The mixture A₅B₂C in a one-dimensional trap, with contact forces

Five bosons A of mass 3, two bosons B of mass 1 and one particle C of mass 1 move in ℝ, each with p²/2m + ½mx² (ħ = ω = 1). A pair at distance r has V = 0 for AA, V = 0.1δ(r) for AB, V = −0.1δ(r) for AC, V = 0 for BB and V = 0.2δ(r) for BC. E is the ground-state energy.

Bounds, including those on the pairs' levels, are rounded outwards (lower ones down, upper ones up). The gap and percentages come from the printed numbers.

The total mass is 15 + 2 + 1 = 18. Post's identity makes H − 1/2 a sum of pair terms ½wp² + ½kr² + V, with k = mm′/18 and w = (m + m′)²/(18mm′). For gδ(r) the lowest level is η√(wk), where 2Γ(¾ − η/2)/Γ(¼ − η/2) = −γ and γ = g/(w³k)^¼.
pair | number | k | w | √(wk) | γ | η | level ≥
AA | 10 | 1/2 | 2/9 | 0.3333 | 0 | 0.5000 | 0.1666
AB | 10 | 1/6 | 8/27 | 0.2222 | 0.3897 | 0.6895 | 0.1532
AC | 5 | 1/6 | 8/27 | 0.2222 | −0.3897 | 0.2432 | 0.0540
BB | 1 | 1/18 | 2/9 | 0.1111 | 0 | 0.5000 | 0.0555
BC | 2 | 1/18 | 2/9 | 0.1111 | 1.273 | 0.9581 | 0.1064
So E ≥ 0.5 + 10 × 0.1666 + 10 × 0.1532 + 5 × 0.0540 + 0.0555 + 2 × 0.1064 = 4.2363.

The internal kinetic energy of A₅ and B₂ can be reshared, since any normalized mix of pᵢ − P/N, pⱼ − P′/N′ and two species' relative momentum is conjugate to r, with P and P′ their total momenta. A share s from N bosons of total mass M gives like pairs w = 4s/M, and n unlike pairs √w = Σ√(s(N − 1)²/Mn) + √((M + M′)²/18MM′n). A gives 0.817 (was 5/6) to AA, 0.087 (was 1/9) to AB and 0.096 (was 1/18) to AC; B gives 0.792 (was 5/6) to AB, 0.133 (was 1/9) to BB and 0.075 (was 1/18) to BC (50 ms to optimize).
pair | w, rounded down | √(wk) | γ | η | level ≥
AA | 0.817 × 4/15 ≥ 0.21786 | 0.3300 | 0 | 0.5000 | 0.1650
AB | [√(0.087 × 8/75) + √(0.792 × 1/20) + √(289/5400)]² ≥ 0.27738 | 0.2150 | 0.4095 | 0.6977 | 0.1500
AC | [√(0.096 × 16/75) + √(128/675)]² ≥ 0.33474 | 0.2362 | −0.3556 | 0.2689 | 0.0635
BB | 0.133 × 2 ≥ 0.26600 | 0.12156 | 0 | 0.50000 | 0.0607
BC | [√(0.075 × 1/4) + √(1/8)]² ≥ 0.24057 | 0.1156 | 1.1993 | 0.9417 | 0.1088
Now E ≥ 0.5 + 10 × 0.1650 + 10 × 0.1500 + 5 × 0.0635 + 0.0607 + 2 × 0.1088 = 4.2458.

From above take exp(−½Σar²), with a = 0.5 for AA, 0.14 for AB, 0.21 for AC, 0.057 for BB and 0.019 for BC. A pair has ⟨r²⟩ = (1/2)R and ⟨δ⟩ = 1/√(πR), where R is its resistance in a network of conductances a. Modes within A have stiffness 5 × 0.5 + 2 × 0.14 + 1 × 0.21 = 2.99 and within B have stiffness 5 × 0.14 + 2 × 0.057 + 1 × 0.019 = 0.833. Energies are rounded up.
pair | R | (1/4)a(1/m + 1/m′) | (1/4)kR | ⟨V⟩ | all such pairs
AA | 2/2.99 ≈ 0.6689 | 0.08334 | 0.08362 | 0 | 1.66960
AB | (4/5)/2.99 + (1/2)/0.833 + 1/1.437 ≈ 1.564 | 0.04667 | 0.06517 | 0.04512 | 1.56960
AC | (4/5)/2.99 + 1/1.086996 ≈ 1.18753 | 0.07000 | 0.04949 | −0.05177 | 0.33860
BB | 2/0.833 ≈ 2.401 | 0.02850 | 0.03335 | 0 | 0.06185
BC | (1/2)/0.833 + 1/0.6380 ≈ 2.1676 | 0.00950 | 0.03011 | 0.07665 | 0.23252
With the centre of mass, E ≤ 4.3722.

So 4.2458 ≤ E ≤ 4.3722. The gap 0.1264 is 15% of the trial state's Σ|⟨V⟩| = 0.863, and resharing closed 7% of Post's. Gaussians of the unrounded widths overshoot the reshared levels by totals of 0.0005 for AA, 0.0463 for AB, 0.0235 for AC, 0.0003 for BB and 0.0514 for BC, leaving 0.0044 for the trial state's extra kinetic energy and rounding. Repulsion wins, as E is above the free 4.

Changing only AB gives:
V for AB | A's share to AB | Post | reshared | upper
−0.1δ(r) | 0.174 | 3.244 | 3.263 | 3.407
0.05δ(r) | 0.091 | 4.041 | 4.049 | 4.145
0.2δ(r) | 0.096 | 4.547 | 4.555 | 4.802